First hole band in a continuum model of twisted bilayer WSe₂ at 2.5°, with a 20 meV bias

Take a moiré period of 7.6 nm and a mass of 0.43 mₑ, rounded so that a wave p = (h, j), in reciprocal vectors 60° apart, costs 81|p|² = 81(h² + hj + j²) meV. Summing over g = (1, 0), (−1, 1), (0, −1), and with illustrative couplings, one valley's holes see −42 Σ cos(g·r + 145°) + 10 in layer 1 and −42 Σ cos(g·r − 145°) − 10 in layer 2. Tunnelling out of layer 2 multiplies by −13 Σ exp(iq·r), over q = (−1/3, −1/3), (2/3, −1/3), (−1/3, 2/3). Bloch vector k has p = k + G + K in layer 1 and k + G − K in layer 2, with K = (1/3, 1/3). G is any reciprocal vector. With bands E₁(k) ≤ E₂(k) ≤ …, bound the first one's width W and the gap Δ = min E₂ − max E₁, and test whether the band is topological.

Bounds not marked as approximate are rounded outwards (lower ones down, upper ones up), scaled squared distances up and margins down. Percentages and bounds on W and Δ come from the printed numbers.

The potential is at least −124.2 and the tunnelling at most 39 in norm, so H ≥ 81|p|² − 163.2. Using that on the waves beyond a cutoff, in the Schur complement, gives a lower matrix to set against Ritz's. At Γ and ±K, combine each wave with its turns by 120°, which takes (1, 0) to (−1, 1), and by 240°, weighted by 1, ωᵐ and ω²ᵐ, with ω = exp(2πi/3). H conserves this rotation index m, and the waves with |p|² ≤ 1/3 give these small matrices:

k | m | layer: diagonal entry | size of coupling | lowest level ≤ | with more waves
Γ | 0 | 1: 27 + 10 − 42 cos 145° ≈ 71.40; 2: 27 − 10 − 42 cos 145° ≈ 51.40 | 26 | 33.55 | [19.37, 19.38]
Γ | 1 | 1: 27 + 10 − 42 cos 265° ≈ 40.66; 2: 27 − 10 − 42 cos 265° ≈ 20.66 | 13 | 14.26 | [5.11, 5.12]
Γ | 2 | 1: 27 + 10 − 42 cos 25° ≈ −1.06; 2: 27 − 10 − 42 cos 25° ≈ −21.06 | 13 | −27.46 | [−40.79, −40.78]
K | 0 | 1: 27 + 10 − 42 cos 145° ≈ 71.40; 2: −10 | 13√3 | −15.81 | [−44.70, −44.69]
K | 1 | 1: 27 + 10 − 42 cos 25° ≈ −1.06 | – | −1.06 | [−20.45, −20.44]
K | 2 | 1: 27 + 10 − 42 cos 265° ≈ 40.661 | – | 40.67 | [22.98, 22.99]
−K | 0 | 1: 10; 2: 27 − 10 − 42 cos 145° ≈ 51.40 | 13√3 | 0.12 | [−26.11, −26.10]
−K | 1 | 2: 27 − 10 − 42 cos 25° ≈ −21.06 | – | −21.06 | [−39.91, −39.90]
−K | 2 | 2: 27 − 10 − 42 cos 265° ≈ 20.661 | – | 20.67 | [9.36, 9.37]

In the whole zone |k| ≤ 1/√3, and one lower matrix serves for all levels below −17 if the omitted waves lie higher:

waves | omitted waves at least | upper − lower for E₁ and E₂ at the corners
24 | 81(√(13/3) − 1/√3)² − 163.2 ≈ 20 | up to about 14
42 | 81(√(19/3) − 1/√3)² − 163.2 ≈ 141 | up to about 0.41
72 | 81(√(31/3) − 1/√3)² − 163.2 ≈ 400 | up to about 0.0049
108 | 81(√(49/3) − 1/√3)² − 163.2 ≈ 809 | up to about 1.8×10⁻⁵

The rotations and a mirror with complex conjugation leave 1/6 of the zone, a triangle with corners Γ = (0, 0), K′ = (2/3, −1/3) and K = (1/3, 1/3) (K′ is equivalent to −K). Cut it into cells, and let μ ≤ E₁ be the lower matrix's least eigenvalue. For any point c, μ − 81|k − c|² is concave in k, so its least value at the corners bounds the whole cell. With rounded entries, four triangles give E₁ ≥ −48.11:

corners | μ there | c | 81 × squared distance to c | least difference
Γ, (1/3, −1/6), (1/6, 1/6) | −40.79, −40.93, −42.59 | (0.17, 0.04) | 3.03, 2.89, 1.27 | −43.86
(1/6, 1/6), (1/3, −1/6), K | −42.59, −40.93, −44.70 | (0.33, 0.13) | 1.79, 7.05, 3.41 | −48.11
(1/3, −1/6), (1/2, 0), K | −40.93, −42.38, −44.70 | (0.33, 0.13) | 7.05, 1.92, 3.41 | −48.11
(1/3, −1/6), K′, (1/2, 0) | −40.93, −39.91, −42.38 | (0.47, −0.11) | 2.41, 3.62, 1.33 | −43.71

From above, freeze each cell's lowest state at its centre. Its energy is convex in k, so the corners prove E₁ ≤ −34.78:

corners | frozen state's energy there
Γ, (1/3, −1/6), (1/6, 1/6) | −38.21, −38.78, −39.82
(1/6, 1/6), (1/3, −1/6), K | −42.03, −34.94, −40.58
(1/3, −1/6), (1/2, 0), K | −34.78, −41.81, −40.73
(1/3, −1/6), K′, (1/2, 0) | −38.57, −37.10, −39.54

E₂ is bounded from below like E₁, after adding to the lower matrix a large multiple of the projector on the centre's lowest state, which has rank one. Conversely, E₁ ≤ −44.69458 at K, E₁ ≥ −39.90258 at −K and E₂ ≤ −26.10774 at −K, so Δ ≤ 13.79484 and W ≥ 4.79200. The slack is the distance to that, as a share of it. Now bisect the worst cell repeatedly, each half keeping its parent's bound if that is better. Here the corner values and distances aren't rounded.

triangles, at most | min E₁ ≥ | max E₁ ≤ | min E₂ ≥ | W ≤ | slack | time
4 | −48.05 | −34.78 | −26.92 | 13.27 | 177% | 0.7 s
16 | −44.73 | −39.29 | −26.11 | 5.44 | 14% | 1.8 s
64 | −44.69459 | −39.90227 | −26.10839 | 4.79232 | 0.0067% | 4.6 s

So 4.79200 ≤ W ≤ 4.79232 and 13.79388 ≤ Δ ≤ 13.79484 meV. The band is isolated, with Δ/W ≥ 2.8, and has m = 2, 0 and 1 at Γ, K and −K. Up to sign, their sum is the Chern number modulo 3, so that is a multiple of 3, perhaps zero.

As the bias (half of which is added to layer 1, and half taken from the last layer) varies from its 20 meV, these are the lowest state's m and the least margin by which it lies below the next:

bias | Γ | K | −K
0 | 2, by 9.9 | 0, by 5.0 | 0, by 5.0
5 | 2, by 11 | 0, by 9.8 | 0, by 0.33
15 | 2, by 17 | 0, by 19 | 1, by 9.1
40 | 2, by 40 | 0, by 43 | 1, by 31
80 | 2, by 50 | 0, by 78 | 1, by 50

So bands 1 and 2 touch at −K between 5 and 15.